# Turning a rounded numerical certificate into a proof: 5 electrons in 4 orbitals of NCl⁻ at 1.49 Å

NCl⁻, with its nuclei 1.49 Å apart along z. We keep 5 electrons in 4 localized ROHF/cc-pVDZ orbitals of the doublet, and freeze the other 20. Filled in the mean field: 1 = σ(N–Cl), 2 = px(N). Half filled: 3 = py(N). Empty: 4 = σ*(N–Cl).

H = Σ h_pq E_pq + ½ Σ (pq|rs) (E_pq E_rs − δ_qr E_ps), where E_pq = a†_p↑ a_q↑ + a†_p↓ a_q↓. It is defined by these rounded integrals, in units of 10 millihartree, with h_pq = h_qp and (pq|rs) = (qp|rs) = (rs|pq). Any others are zero.
h11 = −294, h22 = −225, h33 = −215, h44 = −184, h14 = −39
(11|11) = 75, (11|22) = 52, (11|33) = 51, (11|44) = 63, (22|22) = 63, (22|33) = 55, (22|44) = 53, (33|33) = 59, (33|44) = 52, (44|44) = 61
(12|12) = 4, (13|13) = 3, (14|14) = 14, (23|23) = 3, (24|24) = 3, (34|34) = 3
(11|14) = 4, (22|14) = 13, (33|14) = 12, (44|14) = 8
(12|24) = 3, (13|34) = 2

Proved bounds are rounded outwards, and the gaps between them come from the printed numbers. Means, estimates and other approximate numbers below are rounded one at a time, so a list of them can miss its exact total in the last digit, and one that shows as zero may just be small.

Let E be the lowest energy of 5 electrons with total spin 1/2. A numerical solver can find a sum of squares that nearly equals H − L, but its output is inexact, so it proves nothing as it stands. The aim is to repair it while giving up as little of L as possible. We keep very few digits here, so that the cost of each step shows.

## A trial state

H is small enough to diagonalize numerically, so we use the ground state and its energy to choose a short trial state, allowing up to nine configurations and 30 determinants in all. For an upper bound, mix these configurations, where |22↑0⟩ means a†_1↑ a†_1↓ a†_2↑ a†_2↓ a†_3↑ acting on the vacuum, and so on:
φ1 = |22↑0⟩
φ2 = |02↑2⟩
φ3 = |↑2↓↑⟩ − |↓2↑↑⟩
φ4 = |20↑2⟩
The determinant |22↑0⟩ has the energy −2·294 − 2·225 − 215 + 75 + 63 + 4·52 + 2·51 + 2·55 − 2·4 − 3 − 3 = −709. By the Slater–Condon rules, the lower triangle of ⟨φi|H + 709|φj⟩ is
φ1: 0
φ2: 14, 214
φ3: 4, −6, 199
φ4: 3, 4, 3, 98
Take ψ = 100 φ1 − 7 φ2 − 2 φ3 − 3 φ4. Then ⟨ψ|H + 709|ψ⟩ = −10800 and ⟨ψ|ψ⟩ = 10066, so E ≤ −709 − 10800/10066 ≤ −710.07.

## The solver's answer

Let e_pqrs = E_pq E_rs − δ_qr E_ps, n_p = E_pp and T_pq = E_pq + E_qp, with numbers in place of subscripts, as in e1123, let N count the electrons, and let S² be the square of their total spin. P_pp = a_p↓ a_p↑ and P_pq = a_q↓ a_p↑ + a_p↓ a_q↑ remove singlet pairs. R_pq = (√2 a_q↑ a_p↑, a_q↓ a_p↑ + a_q↑ a_p↓, √2 a_q↓ a_p↓) removes a triplet pair. S_pq = ½ a_p† σ a_q, with σ the Pauli matrices, is a spin vector. Products of vectors are summed over their components. We give the solver a small penalty, refined over three runs, that favours using fewer operators. Here we let the solver use only one-electron operators and the adjoints of the P and R. The solver says that H − L ≈ Σ G_XY X†Y + Z, with L = −710.28, where
Z = (N − 5)(−91.2 + 34.8 n1 + 19.1 n2 + 18.2 n3 + 36.7 n4 + 11.4 T14) + 4.1(S² − 0.75)
vanishes on the states in question. G should be positive semidefinite, which would make the first part a sum of squares. It has these blocks, shown by their lower triangles.

Block 1:
P11†: 12
P22†: 11.6, 31.4
P33†: 2.7, 3, 28.8
P44†: 1.4, 2.3, 1.2, 0.2
P14†: −3.4, 3, −5.1, 0.6, 51.6

Block 2:
P23†: 13.5

Block 3:
R14†: 2.8

Block 4:
R23†: 6.3

Block 5:
E12: 3.1
E21: −3.8, 4.7

Block 6:
E13: 7
E31: 0.1, 0
E34: 7.2, 0.1, 7.4
E43: 0.8, 0, 0.8, 0.1

Block 7:
E24: 7.3
E42: 0.3, 0

Block 8:
S11: 0.3
S14: 5.8, 120.9
S22: −0.3, −6.3, 0.3
S33: −0.1, −2.3, 0.1, 0
S41: −0.4, −8.4, 0.4, 0.2, 0.6
S44: 0.3, 5.8, −0.2, −0.1, −0.4, 4.4

Block 9:
S12: 0
S21: 0, 0
S24: −0.1, −0.2, 1.8
S42: 0, 0, −0.1, 0

Block 10:
S13: 0
S34: 0.1, 1.9
S43: 0, −0.1, 0

## What is wrong with it

First, the identity isn't exact. To find the error ε = H − L − Z − Σ G X†Y, put everything in normal order, using
P_pr†P_qs = e_pqrs + e_psrq, halved for each P with two equal indices
R_pr†R_qs = e_pqrs − e_psrq
E_qp†E_rs = e_pqrs + δ_qr E_ps
S_qp†S_rs = ¾ δ_qr E_ps − ¼ e_pqrs − ½ e_psrq
The adjoints of P and R give the same two-electron terms, along with one-electron terms and constants from their commutators. An operator and its adjoint have the same mean in a real state, so we count them together. For example, here are a few coefficients in H, less those in Z and in each block that has them:
e1144: 63 − 69.45 − 51.6 − 2.8 + 60.9 = 0.05
e1441: 14 + 4.1 − 51.6 + 2.8 + 30.675 = −0.025
e2442: 3 + 4.1 − 7.3 − 0.2 + 0.45 = 0.05
e3344: 52 − 52.85 − 0.05 + 0.95 = 0.05
e4444: 30.5 − 33.625 − 0.1 + 3.3 = 0.075
Altogether,
ε = 0.155 − 0.05 E11 − 0.4 E14 + 0.025 E33 − 0.325 E44 + 0.1 e1114 + 0.05 e1144 − 0.15 e1242 + 0.1 e1313 + 0.1 e1334 − 0.05 e1343 + 0.05 e1422 + 0.15 e1433 − 0.025 e1441 + 0.1 e1444 + 0.05 e2244 − 0.05 e2424 + 0.05 e2442 − 0.025 e3333 + 0.05 e3344 + 0.05 e3434 − 0.025 e3443 + 0.075 e4444

Second, an optimal G has eigenvalues at zero, and rounding pushes some of them below it. The blocks' lowest eigenvalues, rounded down and checked exactly, are −0.049, 13.5, 2.8, 6.3, 0.016, −0.018, −0.013, −0.065, −0.033 and −0.011.

## The crudest repair

The mean of each E is at most 2 in size, and that of each e at most 4. Adding up the sizes of the coefficients gives ε ≥ 0.155 − 2·0.8 − 4·1.25 = −6.445. A block whose lowest eigenvalue is −η is at least −η Σ X†X, and each X†X is at most its largest eigenvalue:
block 1: Σ X†X ≤ 1 + 1 + 1 + 1 + 2 = 6
block 6: Σ X†X ≤ 2 + 2 + 2 + 2 = 8
block 7: Σ X†X ≤ 2 + 2 = 4
block 8: Σ X†X ≤ 0.75 + 1.5 + 0.75 + 0.75 + 1.5 + 0.75 = 6
block 9: Σ X†X ≤ 1.5 + 1.5 + 1.5 + 1.5 = 6
block 10: Σ X†X ≤ 1.5 + 1.5 + 1.5 = 4.5
So E ≥ −710.28 − 6.445 − 6·0.049 − 8·0.018 − 4·0.013 − 6·0.065 − 6·0.033 − 4.5·0.011 = −717.8525.

## Using the number of pairs

That allows every term of ε to be as bad as the limits of 2 and 4 permit, all at once, although its mean in ψ is only about 0.08. A better way is to treat ε like a Hamiltonian. For a fixed number of particles it is a constant plus a sum over pairs, with its one-particle part shared among each particle's partners. So it is at least that constant, plus the number of singlet pairs times the lowest singlet eigenvalue of that two-particle matrix, and the same for triplets. Here the electrons form 4 singlet and 6 triplet pairs, and the 3 holes 1.5 and 1.5. With the eigenvalues rounded down,
by electrons, ε ≥ 0.155 − 4·0.163 − 6·0.09 = −1.037
by holes, ε ≥ 0.155 − 1.5·0.248 − 1.5·0.088 = −0.349

The same method applies to the sum of the terms −η Σ X†X, whose mean in ψ is about −0.31. By electrons, it is at least −0.294 − 4·0.052 − 6·0.029 = −0.676. By holes, it is at least −1.5·0.156 − 1.5·0.123 = −0.4185. So E ≥ −710.28 − 0.349 − 0.4185 = −711.0475.

## Letting the pair blocks absorb the errors

An error only matters in the directions where G is nearly zero. Elsewhere G can absorb it for nothing. The blocks of P and R are themselves a two-particle matrix for electrons, and those of their adjoints are one for holes. So add ε, and the terms −η Σ X†X of all the other blocks, to one of these before taking its lowest eigenvalues.
With blocks 1, 2, 3 and 4, by holes, the sum is at least 0.155 − 1.5·0.336 − 1.5·0.182 = −0.622.
So E ≥ −710.28 − 0.622 = −710.902.

## Raising only the cheap diagonal entries

Adding η to every diagonal entry of a block costs η times the mean of Σ X†X. It may be cheaper to raise only the entries that its negative directions need, and among those to prefer an X†X with a small mean in ψ.
In block 6 the means are about 0.01, 1.00, 0.01 and 0.99. Adding 0.08 for E13, 0.02 for E31 and 0.01 for E43 makes it positive.
In block 7 the means are about 0.00 and 1.99. Adding 0.02 for E42 makes it positive.
In block 8 the means are about 0.00, 0.01, 0.00, 0.75, 1.49 and 0.00. Adding 0.11 for S22, 0.1 for S33 and 0.03 for S41 makes it positive.
In block 9 the means are about 0.01, 0.00, 0.00 and 1.49. Adding 0.04 for S12, 0.08 for S21 and 0.02 for S42 makes it positive.
In block 10 the means are about 0.00, 0.00 and 0.75. Adding 0.02 for S13 and 0.01 for S43 makes it positive.
With these in place of the terms in η, the sum by holes is at least 0.155 − 1.5·0.343 − 1.5·0.172 = −0.6175. So E ≥ −710.28 − 0.6175 = −710.8975.

## Writing out the squares instead

Another way to make a block positive is to write it as explicit squares. Complete the square on its largest diagonal entry, round the coefficients, and repeat until only rounding errors are left. Squares are positive however they are rounded, and what is left of the block joins ε.
block 6: 7.4|E34 + 0.97 E13 + 0.01 E31 + 0.11 E43|²
block 7: 7.3|E24 + 0.04 E42|²
block 8: 121|S14 + 0.05 S11 − 0.05 S22 − 0.02 S33 − 0.07 S41 + 0.05 S44|² + 4.1|S44 + 0.03 S22 + 0.01 S33 + 0.01 S41|²
block 9: 1.8|S24 − 0.06 S12 − 0.11 S21 − 0.06 S42|²
block 10: 1.9|S34 + 0.05 S13 − 0.05 S43|²
With no terms in η, the sum by holes is then at least 0.155 − 1.5·0.17 − 1.5·0.241 = −0.4615. So E ≥ −710.28 − 0.4615 = −710.7415.

## What each repair costs

| repair | loss from L, in millihartree |
| --- | --- |
| adding up the sizes | 75.7 |
| counting pairs | 7.67 |
| absorbing the errors | 6.22 |
| raising only the cheap entries | 6.18 |
| writing out the squares | 4.62 |

## Result

So, rounding outwards, −710.75 ≤ E ≤ −710.07 is proved for this Hamiltonian. The window is 0.68 wide (about 6.8 millihartree). Diagonalizing in floating point gives E ≈ −710.08, which isn't part of the proof.

# The same method for 5 electrons in 4 orbitals of NCl⁻ at 2.70 Å

NCl⁻, with its nuclei 2.70 Å apart along z. We keep 5 electrons in 4 localized ROHF/cc-pVDZ orbitals of the doublet, and freeze the other 20. Filled in the mean field: 1 = pz(Cl), 2 = px(N). Half filled: 3 = py(N). Empty: 4 = pz(N). Only the repulsion integrals that round to at least 20 millihartree in size are kept, and the mean field of the others is included in h.

H = Σ h_pq E_pq + ½ Σ (pq|rs) (E_pq E_rs − δ_qr E_ps), where E_pq = a†_p↑ a_q↑ + a†_p↓ a_q↓. It is defined by these rounded integrals, in units of 10 millihartree, with h_pq = h_qp and (pq|rs) = (qp|rs) = (rs|pq). Any others are zero.
h11 = −130, h22 = −195, h33 = −197, h44 = −195, h14 = 22
(11|11) = 47, (11|22) = 23, (11|33) = 23, (11|44) = 26, (22|22) = 67, (22|33) = 62, (22|44) = 61, (33|33) = 70, (33|44) = 62, (44|44) = 68
(14|14) = 5, (23|23) = 3, (24|24) = 3, (34|34) = 3
(11|14) = 6, (22|14) = −9, (33|14) = −10, (44|14) = −10

Let E be the lowest energy of 5 electrons with total spin 3/2.

## A trial state

H is small enough to diagonalize numerically, so we use the ground state and its energy to choose a short trial state, allowing up to nine configurations and 30 determinants in all. For an upper bound, mix these configurations, where |2↑↑↑⟩ means a†_1↑ a†_1↓ a†_2↑ a†_3↑ a†_4↑ acting on the vacuum, and so on:
φ1 = |2↑↑↑⟩
φ2 = |↑↑↑2⟩
The determinant |2↑↑↑⟩ has the energy −2·130 − 195 − 197 − 195 + 47 + 2·23 + 2·23 + 2·26 + 62 + 61 + 62 − 5 − 3 − 3 − 3 = −485. By the Slater–Condon rules, the lower triangle of ⟨φi|H + 485|φj⟩ is
φ1: 0
φ2: 1, 33
Take ψ = 50 φ1 − 2 φ2. Then ⟨ψ|H + 485|ψ⟩ = −68 and ⟨ψ|ψ⟩ = 2504, so E ≤ −485 − 68/2504 ≤ −485.02.

## The solver's answer

Here we let the solver use only one-electron operators and the adjoints of the P and R. The solver says that H − L ≈ Σ G_XY X†Y + Z, with L = −485.03, where
Z = (N − 5)(−89.9 + 5 n1 + 28.1 n2 + 28.9 n3 + 28.1 n4 − 5.8 T14)
vanishes on the states in question. G should be positive semidefinite, which would make the first part a sum of squares. It has these blocks, shown by their lower triangles.

Block 1:
P11†: 21.8
P22†: 0, 0.1
P33†: 0, 0.2, 0.2
P44†: 4.3, 0.2, 0.2, 1.2
P14†: 5.5, 0, −0.1, 1, 1.4

Block 2:
R14†: 1.6

Block 3:
n1: 7.7
E14: 5.9, 5.2
n2: −5, −3, 5.3
n3: −5.4, −4, 2.5, 6
E41: 0.4, 0.3, −0.2, −0.2, 0
n4: −5, −4.9, 2.4, 2.5, −0.3, 5.3

Block 4:
E12: 0
E21: 0, 0
E24: 0.1, −0.1, 2.1
E42: 0.1, 0, 1.4, 1

Block 5:
E13: 0
E31: 0, 0
E34: 0.1, −0.1, 2.1
E43: 0.1, 0, 1.4, 0.9

Block 6:
E23: 1.7
E32: 1.4, 1.3

## What is wrong with it

First, the identity isn't exact.
For example, here are a few coefficients in H, less those in Z and in each block that has them:
e1111: 23.5 − 5 − 10.9 − 7.7 = −0.1
e1122: 23 − 33.1 + 10 = −0.1
e1133: 23 − 33.9 + 10.8 = −0.1
e1144: 26 − 33.1 − 1.4 − 1.6 + 10 = −0.1
e2222: 33.5 − 28.1 − 0.05 − 5.3 = 0.05
Altogether,
ε = −0.17 + 0.2 E11 − 0.2 E14 − 0.2 E22 + 0.1 E33 − 0.1 e1111 − 0.1 e1122 − 0.1 e1133 − 0.1 e1144 − 0.2 e1242 + 0.1 e1414 + 0.05 e2222 − 0.1 e2442

Second, an optimal G has eigenvalues at zero, and rounding pushes some of them below it. The blocks' lowest eigenvalues, rounded down and checked exactly, are −0.102, 1.6, −0.041, −0.044, −0.075 and 0.085.

## The crudest repair

Adding up the sizes of the coefficients gives ε ≥ −0.17 − 2·0.7 − 4·0.85 = −4.97. A block whose lowest eigenvalue is −η is at least −η Σ X†X, and each X†X is at most its largest eigenvalue:
block 1: Σ X†X ≤ 1 + 1 + 1 + 1 + 2 = 6
block 3: Σ X†X ≤ 4 + 2 + 4 + 4 + 2 + 4 = 20
block 4: Σ X†X ≤ 2 + 2 + 2 + 2 = 8
block 5: Σ X†X ≤ 2 + 2 + 2 + 2 = 8
So E ≥ −485.03 − 4.97 − 6·0.102 − 20·0.041 − 8·0.044 − 8·0.075 = −492.384.

## Using the number of pairs

That allows every term of ε to be as bad as the limits of 2 and 4 permit, all at once, although its mean in ψ is only about −0.58. A better way is to treat ε like a Hamiltonian. Here the electrons form 2.5 singlet and 7.5 triplet pairs, and the 3 holes 0 and 3. With the eigenvalues rounded down,
by electrons, ε ≥ −0.17 − 2.5·0.18 − 7.5·0.105 = −1.4075
by holes, ε ≥ −1.07 + 3·0.084 = −0.818

The same method applies to the sum of the terms −η Σ X†X, whose mean in ψ is about −0.45. By electrons, it is at least −0.612 − 2.5·0.285 − 7.5·0.029 = −1.542. By holes, it is at least −0.656 + 3·0.004 = −0.644. So E ≥ −485.03 − 0.818 − 0.644 = −486.492.

## Letting the pair blocks absorb the errors

The blocks of P and R are themselves a two-particle matrix for electrons, and those of their adjoints are one for holes. So add ε, and the terms −η Σ X†X of all the other blocks, to one of these before taking its lowest eigenvalues.
With blocks 1 and 2, by holes, the sum is at least −1.726 + 3·0.154 = −1.264.
So E ≥ −485.03 − 1.264 = −486.294.

## Raising only the cheap diagonal entries

In block 3 the means are about 4.00, 0.00, 1.00, 1.00, 1.00 and 1.00. Adding 0.05 for E14 and 0.05 for E41 makes it positive.
In block 4 the means are about 0.00, 1.00, 0.00 and 0.00. Adding 0.03 for E12, 0.03 for E21 and 0.16 for E42 makes it positive.
In block 5 the means are about 0.00, 1.00, 0.00 and 0.00. Adding 0.03 for E13, 0.03 for E31 and 0.26 for E43 makes it positive.
With these in place of the terms in η, the sum by holes is at least −1.07 + 3·0.092 = −0.794. So E ≥ −485.03 − 0.794 = −485.824.

## Writing out the squares instead

block 3: 7.7|n1 + 0.77 E14 − 0.65 n2 − 0.7 n3 + 0.05 E41 − 0.65 n4|² + 2.23|n3 + 0.07 E14 − 0.45 n2 + 0.03 E41 − 0.45 n4|² + 1.6|n2 + 0.58 E14 + 0.05 E41 − 0.82 n4|² + 0.52|n4 − 0.41 E14 + 0.09 E41|²
block 4: 2.1|E24 + 0.05 E12 − 0.05 E21 + 0.67 E42|²
block 5: 2.1|E34 + 0.05 E13 − 0.05 E31 + 0.67 E43|²
With no terms in η, the sum by holes is then at least −1.04656 + 3·0.1 = −0.74656. So E ≥ −485.03 − 0.74656 = −485.77656.

## What each repair costs

| repair | loss from L, in millihartree |
| --- | --- |
| adding up the sizes | 73.5 |
| counting pairs | 14.6 |
| absorbing the errors | 12.6 |
| raising only the cheap entries | 7.94 |
| writing out the squares | 7.47 |

## Result

So, rounding outwards, −485.78 ≤ E ≤ −485.02 is proved for this Hamiltonian. The window is 0.76 wide (about 7.6 millihartree). Diagonalizing in floating point gives E ≈ −485.03, which isn't part of the proof.

# The same method for 5 electrons in 4 orbitals of NCl⁻ at 3.25 Å

NCl⁻, with its nuclei 3.25 Å apart along z. We keep 5 electrons in 4 localized ROHF/cc-pVDZ orbitals of the doublet, and freeze the other 20. Filled in the mean field: 1 = pz(Cl), 2 = px(N). Half filled: 3 = py(N). Empty: 4 = pz(N).

H = Σ h_pq E_pq + ½ Σ (pq|rs) (E_pq E_rs − δ_qr E_ps), where E_pq = a†_p↑ a_q↑ + a†_p↓ a_q↓. It is defined by these rounded integrals, in units of 10 millihartree, with h_pq = h_qp and (pq|rs) = (qp|rs) = (rs|pq). Any others are zero.
h11 = −115, h22 = −191, h33 = −193, h44 = −194, h14 = 13
(11|11) = 49, (11|22) = 18, (11|33) = 18, (11|44) = 19, (22|22) = 68, (22|33) = 62, (22|44) = 62, (33|33) = 70, (33|44) = 63, (44|44) = 71
(14|14) = 2, (23|23) = 3, (24|24) = 3, (34|34) = 4
(11|14) = 5, (22|14) = −6, (33|14) = −6, (44|14) = −7

Let E be the lowest energy of 5 electrons with total spin 3/2.

## A trial state

H is small enough to diagonalize numerically, so we use the ground state and its energy to choose a short trial state, allowing up to nine configurations and 30 determinants in all. For an upper bound, mix these configurations, where |2↑↑↑⟩ means a†_1↑ a†_1↓ a†_2↑ a†_3↑ a†_4↑ acting on the vacuum, and so on:
φ1 = |2↑↑↑⟩
φ2 = |↑↑↑2⟩
The determinant |2↑↑↑⟩ has the energy −2·115 − 191 − 193 − 194 + 49 + 2·18 + 2·18 + 2·19 + 62 + 62 + 63 − 2 − 3 − 3 − 4 = −474. By the Slater–Condon rules, the lower triangle of ⟨φi|H + 474|φj⟩ is
φ1: 0
φ2: 1, 32
Take ψ = 50 φ1 − 2 φ2. Then ⟨ψ|H + 474|ψ⟩ = −72 and ⟨ψ|ψ⟩ = 2504, so E ≤ −474 − 72/2504 ≤ −474.02.

## The solver's answer

Here we let the solver use only one-electron operators and the adjoints of the P and R. The solver says that H − L ≈ Σ G_XY X†Y + Z, with L = −474.03, where
Z = (N − 5)(−88 + 0.9 n1 + 28.1 n2 + 28.7 n3 + 28.7 n4 − 4.1 T14)
vanishes on the states in question. G should be positive semidefinite, which would make the first part a sum of squares. It has these blocks, shown by their lower triangles.

Block 1:
P11†: 29.9
P44†: 1.6, 0.1
P14†: 5.5, 0.3, 1

Block 2:
R14†: 0.3

Block 3:
n1: 8.6
E14: 3.1, 1.3
n2: −5.5, −1.7, 5.9
n3: −5.8, −1.7, 2.6, 6.3
E41: 0.5, 0.2, −0.3, −0.3, 0
n4: −6, −2.8, 2.6, 2.8, −0.4, 6.7

Block 4:
E13: 0
E31: 0, 0
E34: 0.1, −0.1, 1.7
E43: 0.1, −0.1, 2, 2.3

Block 5:
E23: 1.2
E32: 1.5, 1.8

Block 6:
E24: 1.3
E42: 1.5, 1.7

## What is wrong with it

First, the identity isn't exact.
For example, here are a few coefficients in H, less those in Z and in each block that has them:
e1111: 24.5 − 0.9 − 14.95 − 8.6 = 0.05
e1144: 19 − 29.6 − 1 − 0.3 + 12 = 0.1
e1422: −12 + 8.2 + 4 = 0.2
e1433: −12 + 8.2 + 4 = 0.2
e4444: 35.5 − 28.7 − 0.05 − 6.7 = 0.05
Altogether,
ε = 0.23 − 0.2 E11 − 0.4 E14 − 0.2 E44 + 0.05 e1111 + 0.1 e1144 + 0.2 e1422 + 0.2 e1433 + 0.05 e4444

Second, an optimal G has eigenvalues at zero, and rounding pushes some of them below it. The blocks' lowest eigenvalues, rounded down and checked exactly, are −0.013, 0.3, −0.031, −0.033, −0.03 and −0.014.

## The crudest repair

Adding up the sizes of the coefficients gives ε ≥ 0.23 − 2·0.8 − 4·0.6 = −3.77. A block whose lowest eigenvalue is −η is at least −η Σ X†X, and each X†X is at most its largest eigenvalue:
block 1: Σ X†X ≤ 1 + 1 + 2 = 4
block 3: Σ X†X ≤ 4 + 2 + 4 + 4 + 2 + 4 = 20
block 4: Σ X†X ≤ 2 + 2 + 2 + 2 = 8
block 5: Σ X†X ≤ 2 + 2 = 4
block 6: Σ X†X ≤ 2 + 2 = 4
So E ≥ −474.03 − 3.77 − 4·0.013 − 20·0.031 − 8·0.033 − 4·0.03 − 4·0.014 = −478.912.

## Using the number of pairs

That allows every term of ε to be as bad as the limits of 2 and 4 permit, all at once, although its mean in ψ is only about −0.07. A better way is to treat ε like a Hamiltonian. Here the electrons form 2.5 singlet and 7.5 triplet pairs, and the 3 holes 0 and 3. With the eigenvalues rounded down,
by electrons, ε ≥ 0.23 − 2.5·0.1 − 7.5·0.1 = −0.77
by holes, ε ≥ 0.03 − 3·0.05 = −0.12

The same method applies to the sum of the terms −η Σ X†X, whose mean in ψ is about −0.28. By electrons, it is at least −0.052 − 2.5·0.126 − 7.5·0.036 = −0.637. By holes, it is at least −0.496 + 3·0.039 = −0.379. So E ≥ −474.03 − 0.12 − 0.379 = −474.529.

## Letting the pair blocks absorb the errors

The blocks of P and R are themselves a two-particle matrix for electrons, and those of their adjoints are one for holes. So add ε, and the terms −η Σ X†X of all the other blocks, to one of these before taking its lowest eigenvalues.
With blocks 1 and 2, by holes, the sum is at least −0.466 − 3·0.011 = −0.499.
So E ≥ −474.03 − 0.499 = −474.529.

## Raising only the cheap diagonal entries

In block 3 the means are about 4.00, 0.00, 1.00, 1.00, 1.00 and 1.00. Adding 0.02 for E14 and 0.04 for E41 makes it positive.
In block 4 the means are about 0.00, 1.00, 0.00 and 0.00. Adding 0.03 for E13, 0.02 for E31 and 0.09 for E34 makes it positive.
In block 5 the means are about 0.00 and 0.00. Adding 0.06 for E23 makes it positive.
In block 6 the means are about 0.00 and 0.00. Adding 0.03 for E24 makes it positive.
With these in place of the terms in η, the sum by holes is at least 0.03 − 3·0.12 = −0.33. So E ≥ −474.03 − 0.33 = −474.36.

## Writing out the squares instead

block 3: 8.6|n1 + 0.36 E14 − 0.64 n2 − 0.67 n3 + 0.06 E41 − 0.7 n4|² + 2.49|n4 − 0.25 E14 − 0.5 n2 − 0.5 n3 − 0.02 E41|² + 1.82|n3 + 0.03 E14 − 0.94 n2 + 0.01 E41|²
block 4: 2.3|E43 + 0.04 E13 − 0.04 E31 + 0.87 E34|²
block 5: 1.8|E32 + 0.83 E23|²
block 6: 1.7|E42 + 0.88 E24|²
With no terms in η, the sum by holes is then at least 0.512352 − 3·0.35 = −0.537648. So E ≥ −474.03 − 0.537648 = −474.567648.

## What each repair costs

| repair | loss from L, in millihartree |
| --- | --- |
| adding up the sizes | 48.8 |
| counting pairs | 4.99 |
| absorbing the errors | 4.99 |
| raising only the cheap entries | 3.30 |
| writing out the squares | 5.38 |

## Result

So −474.36 ≤ E ≤ −474.02 is proved for this Hamiltonian. The window is 0.34 wide (about 3.4 millihartree). Diagonalizing in floating point gives E ≈ −474.03, which isn't part of the proof.

# The same method for 3 electrons in 4 orbitals of BH⁻ at 1.75 Å

BH⁻, with its nuclei 1.75 Å apart along z. We keep 3 electrons in 4 localized ROHF/cc-pVDZ orbitals of the doublet, and freeze the other 4. Filled in the mean field: 1 = σ(B–H). Half filled: 2 = px(B). Empty: 3 = py(B), 4 = σ*(B–H). Only the repulsion integrals that round to at least 20 millihartree in size are kept, and the mean field of the others is included in h.

H = Σ h_pq E_pq + ½ Σ (pq|rs) (E_pq E_rs − δ_qr E_ps), where E_pq = a†_p↑ a_q↑ + a†_p↓ a_q↓. It is defined by these rounded integrals, in units of 10 millihartree, with h_pq = h_qp and (pq|rs) = (qp|rs) = (rs|pq). Any others are zero.
h11 = −93, h22 = −60, h33 = −61, h44 = −56, h14 = 1
(11|11) = 49, (11|22) = 29, (11|33) = 31, (11|44) = 44, (22|22) = 40, (22|33) = 39, (22|44) = 36, (33|33) = 48, (33|44) = 40, (44|44) = 48
(14|14) = 11, (23|23) = 2, (24|24) = 2, (34|34) = 2
(11|14) = −8, (22|14) = 6, (33|14) = 8

Let E be the lowest energy of 3 electrons with total spin 1/2.

## A trial state

H is small enough to diagonalize numerically, so we use the ground state and its energy to choose a short trial state, allowing up to nine configurations and 30 determinants in all. For an upper bound, mix these configurations, where |2↑00⟩ means a†_1↑ a†_1↓ a†_2↑ acting on the vacuum, and so on:
φ1 = |2↑00⟩
φ2 = |0↑02⟩
φ3 = |↑↑0↓⟩ − |↓↑0↑⟩
The determinant |2↑00⟩ has the energy −2·93 − 60 + 49 + 2·29 = −139. By the Slater–Condon rules, the lower triangle of ⟨φi|H + 139|φj⟩ is
φ1: 0
φ2: 11, 85
φ3: 2, −14, 98
Take ψ = 50 φ1 − 7 φ2 − 2 φ3. Then ⟨ψ|H + 139|ψ⟩ = −3935 and ⟨ψ|ψ⟩ = 2557, so E ≤ −139 − 3935/2557 ≤ −140.53.

## The solver's answer

Here we let the solver use only the P and R and their adjoints. The solver says that H − L ≈ Σ G_XY X†Y + Z, with L = −141.08, where
Z = (N − 3)(−25.4 + 10.7 n1 + 17 n2 + 18.8 n3 + 8.1 n4 + 6.3 T14) + 2.5(S² − 0.75)
vanishes on the states in question. G should be positive semidefinite, which would make the first part a sum of squares. It has these blocks, shown by their lower triangles.

Block 1:
P11: 1.4
P22: 0.4, 9.7
P33: 0.3, 2, 14.2
P44: 6.8, 2.1, 2, 34.9
P14: −1.4, −0.1, −0.1, −5.5, 4.3

Block 2:
P12: 0
P24: −0.3, 8.3

Block 3:
P13: 2.6
P34: 0.8, 9.4

Block 4:
P23: 4.5

Block 5:
R12: 0
R24: 0.2, 3.8

Block 6:
R13: 0.1
R34: −0.8, 5

Block 7:
R14: 6.5

Block 8:
P11†: 29.9
P22†: −0.4, 0
P33†: −0.3, 0, 0
P44†: 4.2, −0.1, 0, 0.7
P14†: −13, 0.1, 0.1, −0.9, 15.7

Block 9:
P12†: 2.5
P24†: 0.1, 0

## What is wrong with it

First, the identity isn't exact.
For example, here are a few coefficients in H, less those in Z and in each block that has them:
e1114: −16 − 12.6 + 2.8 + 26 = 0.2
e1133: 31 − 28.25 − 2.6 − 0.1 = 0.05
e1144: 44 − 17.55 − 4.3 − 6.5 − 15.7 = −0.05
e1422: 12 − 12.6 + 0.6 + 0.4 − 0.2 = 0.2
e3344: 40 − 25.65 − 9.4 − 5 = −0.05
Altogether,
ε = −0.245 + 0.025 E11 − 0.4 E14 + 0.025 E22 + 0.125 E33 + 0.125 E44 + 0.025 e1111 + 0.2 e1114 + 0.05 e1122 + 0.05 e1133 − 0.05 e1144 + 0.2 e1422 + 0.2 e1433 + 0.2 e1444 + 0.025 e2222 − 0.05 e2233 + 0.05 e2244 − 0.025 e3333 − 0.05 e3344 + 0.1 e3443 − 0.025 e4444

Second, an optimal G has eigenvalues at zero, and rounding pushes some of them below it. The blocks' lowest eigenvalues, rounded down and checked exactly, are 0.041, −0.011, 2.507, 4.5, −0.011, −0.028, 6.5, −0.047 and −0.004.

## The crudest repair

Adding up the sizes of the coefficients gives ε ≥ −0.245 − 2·0.7 − 4·1.3 = −6.845. A block whose lowest eigenvalue is −η is at least −η Σ X†X, and each X†X is at most its largest eigenvalue:
block 2: Σ X†X ≤ 2 + 2 = 4
block 5: Σ X†X ≤ 6 + 6 = 12
block 6: Σ X†X ≤ 6 + 6 = 12
block 8: Σ X†X ≤ 1 + 1 + 1 + 1 + 2 = 6
block 9: Σ X†X ≤ 2 + 2 = 4
So E ≥ −141.08 − 6.845 − 4·0.011 − 12·0.011 − 12·0.028 − 6·0.047 − 4·0.004 = −148.735.

## Using the number of pairs

That allows every term of ε to be as bad as the limits of 2 and 4 permit, all at once, although its mean in ψ is only about −0.02. A better way is to treat ε like a Hamiltonian. Here the electrons form 1.5 singlet and 1.5 triplet pairs, and the 5 holes 4 and 6. With the eigenvalues rounded down,
by electrons, ε ≥ −0.245 + 1.5·0.025 − 1.5·0.025 = −0.245
by holes, ε ≥ 0.155 − 4·0.063 − 6·0.088 = −0.625

The same method applies to the sum of the terms −η Σ X†X, whose mean in ψ is about −0.14. By electrons, it is at least −0.298 + 1.5·0.016 = −0.274. By holes, it is at least −0.512 − 4·0.03 + 6·0.018 = −0.524. So E ≥ −141.08 − 0.245 − 0.274 = −141.599.

## Letting the pair blocks absorb the errors

The blocks of P and R are themselves a two-particle matrix for electrons, and those of their adjoints are one for holes. So add ε, and the terms −η Σ X†X of all the other blocks, to one of these before taking its lowest eigenvalues.
With blocks 1, 2, 3, 4, 5, 6 and 7, by electrons, the sum is at least −0.543 + 1.5·0.121 + 1.5·0.076 = −0.2475.
With blocks 8 and 9, by holes, the sum is at least −0.357 − 4·0.013 − 6·0.07 = −0.829.
So E ≥ −141.08 − 0.2475 = −141.3275.
We try the remaining repairs only by electrons.

## Raising only the cheap diagonal entries

In block 8 the means are about 0.02, 0.00, 1.00, 0.98 and 0.01. Adding 0.1 for P22†, 0.05 for P33† and 0.04 for P44† makes it positive.
In block 9 the means are about 0.02 and 0.98. Adding 0.01 for P24† makes it positive.
With these in place of the terms in η, the sum by electrons is at least −0.455 + 1.5·0.108 + 1.5·0.092 = −0.155. So E ≥ −141.08 − 0.155 = −141.235.

## Writing out the squares instead

block 8: 29.9|P11† − 0.01 P22† − 0.01 P33† + 0.14 P44† − 0.43 P14†|² + 10.2|P14† + 0.09 P44†|²
block 9: 2.5|P12† + 0.04 P24†|²
With no terms in η, the sum by electrons is then at least −0.28466 + 1.5·0.076 + 1.5·0.029 = −0.12716. So E ≥ −141.08 − 0.12716 = −141.20716.

## What each repair costs

| repair | loss from L, in millihartree |
| --- | --- |
| adding up the sizes | 76.6 |
| counting pairs | 5.19 |
| absorbing the errors | 2.48 |
| raising only the cheap entries | 1.55 |
| writing out the squares | 1.27 |

## Result

So, rounding outwards, −141.21 ≤ E ≤ −140.53 is proved for this Hamiltonian. The window is 0.68 wide (about 6.8 millihartree). Diagonalizing in floating point gives E ≈ −140.54, which isn't part of the proof.